Bounds on the magnetization curve of the spin-1 Heisenberg antiferromagnet on the fluorite net

Spins 1 sit on the infinite fluorite net (eight- and four-coordinated sites). Its 3D cell has three sites (A, B1, B2), and B1(1,0,0) is B1 shifted by (1,0,0) cells. Each cell's eight bonds are equivalent, with J = 1: A–B1, A–B1(1,0,0), A–B1(0,1,0), A–B1(0,0,−1), A–B2, A–B2(0,1,0), A–B2(−1,1,0), A–B2(0,1,1).
H = Σ J Sᵢ·Sⱼ − h Σ Sᶻᵢ counts each bond once, with ħ = 1. Bound the ground-state energy per site e at every h ≥ 0, and the field h* at which all spins become polarized.

Decimal bounds and ranges are rounded outwards (lower ends down, upper ends up). Gaps and the trial energy's size come from the rounded bounds.

Let c be the mean of ⟨S·S⟩ over the bonds, and m that of ⟨Sᶻ⟩, which by site letter is m = (1/3)m(A) + (2/3)m(B). Then e = (8/3)c − hm. A piece with total spin T has Tᶻ ≤ T, so any rising line under its levels, plotted against T, is an operator inequality in Tᶻ. Averaged over the piece's symmetry copies, it holds for these means in any state. S₁, S₂, … are a piece's spins as listed, and a sum of spins shares its letter with its quantum number.

The bond A–B1 has levels −2, −1, 1 at T = 0, 1, 2, so c ≥ max[−2, m(A) + m(B) − 2, 2m(A) + 2m(B) − 3].
(a) On the eight-arm star {A, B1, B2, B1(1,0,0), B1(0,1,0), B1(0,0,−1), B2(0,1,0), B2(−1,1,0), B2(0,1,1)}, K = S₂+…+S₉ and T = S₁+K give S₁·K = (1/2)T(T+1) − (1/2)K(K+1) − 1. Its lowest level for each T is −2, −3, −4, −5, −6, −7, −8, −9, −1, 8 at T = 0, 1, 2, 3, 4, 5, 6, 7, 8, 9, and Tᶻ averages to m(A) + 8m(B). So
  8c ≥ max[−9, 8m(A) + 64m(B) − 65, 9m(A) + 72m(B) − 73].
(b) On the square {A, A(1,0,0), B1(1,0,0), B2(0,1,0)} (opposite corners first), K = S₁+S₂, L = S₃+S₄ and T = K+L give K·L = (1/2)T(T+1) − (1/2)L(L+1) − (1/2)K(K+1). Its lowest level for each T is −6, −5, −3, 0, 4 at T = 0, 1, 2, 3, 4, and Tᶻ averages to 2m(A) + 2m(B). So
  4c ≥ max[−6, 2m(A) + 2m(B) − 6, 4m(A) + 4m(B) − 7, 6m(A) + 6m(B) − 9, 8m(A) + 8m(B) − 12].

Minimizing e under these, with c ≤ 1, |m(A)| ≤ 1 and |m(B)| ≤ 1, gives a broken line:
h | optimal c | optimal m(A), m(B) | e ≥
0 to 8 | −9/8 | −2/7, 51/56 | −3 − (43/84)h
8 to 56/5 | −3/4 | 5/56, 51/56 | −2 − (107/168)h
56/5 to 126/11 | −1/8 | 10/21, 79/84 | −1/3 − (11/14)h
126/11 to 72/5 | 0 | 5/9, 17/18 | −(22/27)h
above 72/5 | 1 | 1, 1 | 8/3 − h
As e is concave in h, and its slope is at least −1, only the corners need proof, each by a positive combination of the inequalities:
  h = 0: e = (8/3)c ≥ −3
  h = 8: e = (8/21)(c − m(A) − 8m(B)) + (16/7)(c − m(A) − m(B)) ≥ −65/21 − 4 = −149/21
  h = 56/5: e = (8/15)(c − m(A) − 8m(B)) + (16/15)(2c − 3m(A) − 3m(B)) ≥ −13/3 − 24/5 = −137/15
  h = 126/11: e = (2/33)(8c − 9m(A) − 72m(B)) + (12/11)(2c − 3m(A) − 3m(B)) ≥ −146/33 − 54/11 = −28/3
  h = 72/5: e = (72/35)(c − 2m(A) − 2m(B)) + (8/105)(8c − 9m(A) − 72m(B)) ≥ −216/35 − 584/105 = −176/15

Trial states give upper bounds. In the cone state the spins have azimuth 0° at A, 180° at B1, 180° at B2 in every cell, and one polar angle θ. So e ≤ −(8/3) sin²θ + (8/3) cos²θ − h cos θ, which is least at cos θ = (3/32)h, up to 1.
State 1 has A down and the rest up: c = −1 and m = 1/3, so e ≤ −8/3 − (1/3)h.
State 2 has all spins up: c = 1 and m = 1, so e ≤ 8/3 − h.

The pieces are added one at a time below. Gaps are relative to 2.666, the size of the trial energy at h = 0. The last column is what the inequalities allow once e is at most the trial energy, before that is rounded.
h | e ≥ from bonds | with (a) | with (b) | e ≤ | gap | m over its saturated value
0 | −5.334 | −3.000 | −3.000 | −2.666 (state 1) | 13% | ≤ 0.56
2.5 | −6.167 | −4.459 | −4.280 | −3.500 (state 1) | 29% | 0.20 to 0.65
5 | −7.000 | −5.917 | −5.560 | −4.333 (state 1) | 46% | 0.26 to 0.78
7.5 | −7.834 | −7.375 | −6.840 | −5.303 (cone) | 58% | 0.30 to 0.94
10 | −9.334 | −8.917 | −8.370 | −7.354 (cone) | 38% | 0.43 to 1.00
12.5 | −11.000 | −10.480 | −10.186 | −9.833 (state 2) | 13% | 0.60 to 1.00

Above h = 72/5 the lower bound equals the polarized state's energy, so h* ≤ 72/5. The cone is lower than that state up to h = 32/3. Small tilts εu, with u = 2, −1, −1 on A, B1, B2, do better. As Σ(uᵢ − uⱼ)² is 72, they change a cell's energy by ε²/2 times hΣSᵢuᵢ² − ΣJSᵢSⱼ(uᵢ − uⱼ)² = 6h − 72, which is negative for h < 12. So 12.000 ≤ h* ≤ 14.400.